Delsarte–Yudin bounds for 72 axes on ℝP⁷ with the long-range repulsion −√r

N = 72 undirected axes in ℝ⁸ act as classical particles. Two at an angle θ have the distance r = sin θ. The energy E sums −√r over all 2556 pairs, and E₀ is its minimum.

Bounds are rounded outwards (lower ones down, upper ones up). Gaps come from the printed bounds.

With t = cos²θ, a pair has f(t) = −(1 − t)^(1/4). The zonal polynomials of ℝP⁷ are P₁ = (8t − 1)/7, P₂ = (40t² − 20t + 1)/21, P₃ = (896t³ − 840t² + 180t − 5)/231, P₄ = (3840t⁴ − 5376t³ + 2240t² − 280t + 5)/429, … By the addition theorem, each structure factor S_k = 1 + (1/36) Σ_pairs P_k(t) is a sum of squares. For h = Σ c_k P_k,
E = 2592 c₀ − 36 h(1) + Σ_pairs (f − h) + 36 Σ_(k≥1) c_k S_k,
so E₀ ≥ 2592 c₀ − 36 h(1) if h ≤ f and c₁, c₂, … ≥ 0.

Where should h touch f? The uniform moments are ⟨t^j⟩ = 1/8, 3/80, 1/64, … If S₁ to S_m vanished, a particle's 71 partners would have Σ t^j = 72⟨t^j⟩ − 1 = 8, 17/10, 1/8, … up to j = m. Rule m, the Gauss or Radau quadrature for these sums, puts w partners at each root t of a polynomial. As f's derivatives are nonnegative, its Hermite interpolant there is an h ≤ f. Each has c_k ≥ 0, and proves E₀ ≥ 36 Σ w f. The last column is the rule's own 1 + Σ w P_(m+1)(t), which no real configuration can make negative. All entries are calculated from the unrounded t and w.
m | polynomial | t (w) | f(t) | lower bound | S_(m+1)
1 | 71t − 8 | 0.113 (71) | −0.9706 | −2480.75 | −1.5
2 | t(80t − 17) | 0 (33.35), 0.213 (37.65) | −1.000, −0.9420 | −2477.428 | 0.92
At m = 3, 60t² + 5t − 2 has a root outside (0, 1). Rule 2 has S₄ = 1.6, S₅ = 0.39, S₆ = 1.3, S₇ = 0.93, S₈ = 0.96, and nothing negative up to k = 14, so by duality those degrees add nothing.

For an explicit h of degree 2, round the nodes to 0, 0.2, 0.2 (doubled where h is tangent). Calculated unrounded and shown to 6 decimals, f's divided differences are
order 0: −1, −0.945742, −0.945742
order 1: 0.271292, 0.295544
order 2: 0.121261
h = −1 + 0.271292t + 0.121261t(t − 0.2)
= −1 + 0.24704t + 0.121261t²
= −0.964573 + 0.269212 P₁ + 0.063662 P₂.
Here f − h = t(t − 0.2)² f⁽³⁾(ξ)/6 ≥ 0, h(1) = −0.631699 and E₀ ≥ −2477.44.

The best of 583 numerical descents has, numerically, 6 kinds of site (18 + 18 + 18 + 9 + 6 + 3), with t from 0 to 0.345. Its verified energy gives −2477.428 ≤ E₀ ≤ −2477.326. Random positions average −2463.51, so the correlation energy (the amount that the upper bound saves) is 13.82. Relative to the correlation energy, the gap is 25% at degree 1 and 0.74% at 2.

Of the remaining gap of 0.102, Σ (f − h) supplies 96.9% (all shares are uncertified, and from unrounded values). Here the trial's pairs are assigned to the relaxed optimum's nearest shell in t:
r | partners, relaxed | partners, trial | share of gap
0.887 | 37.6 | 33.08 | 49.7%
1.000 | 33.4 | 37.92 | 47.2%
The S_k supply 3.1%. Forbidding P_k at degree 2 adds the last column to the relative gap. A 0 means zero within the solvers' tolerance.
k | c_k | relaxed S_k | trial S_k | share of gap | loss
1 | 0.270 | 0 | 2.1×10⁻⁶ | under 0.1% | 569%
2 | 0.0648 | 0 | 0.0013 | 3.1% | 24%

No slack term can exceed the gap, so a ground state has every r ≥ 0.33 (by interval bounds on the last f − h; the trial's least is 0.809) and S₁ ≤ 0.102/(36c₁) ≤ 0.011.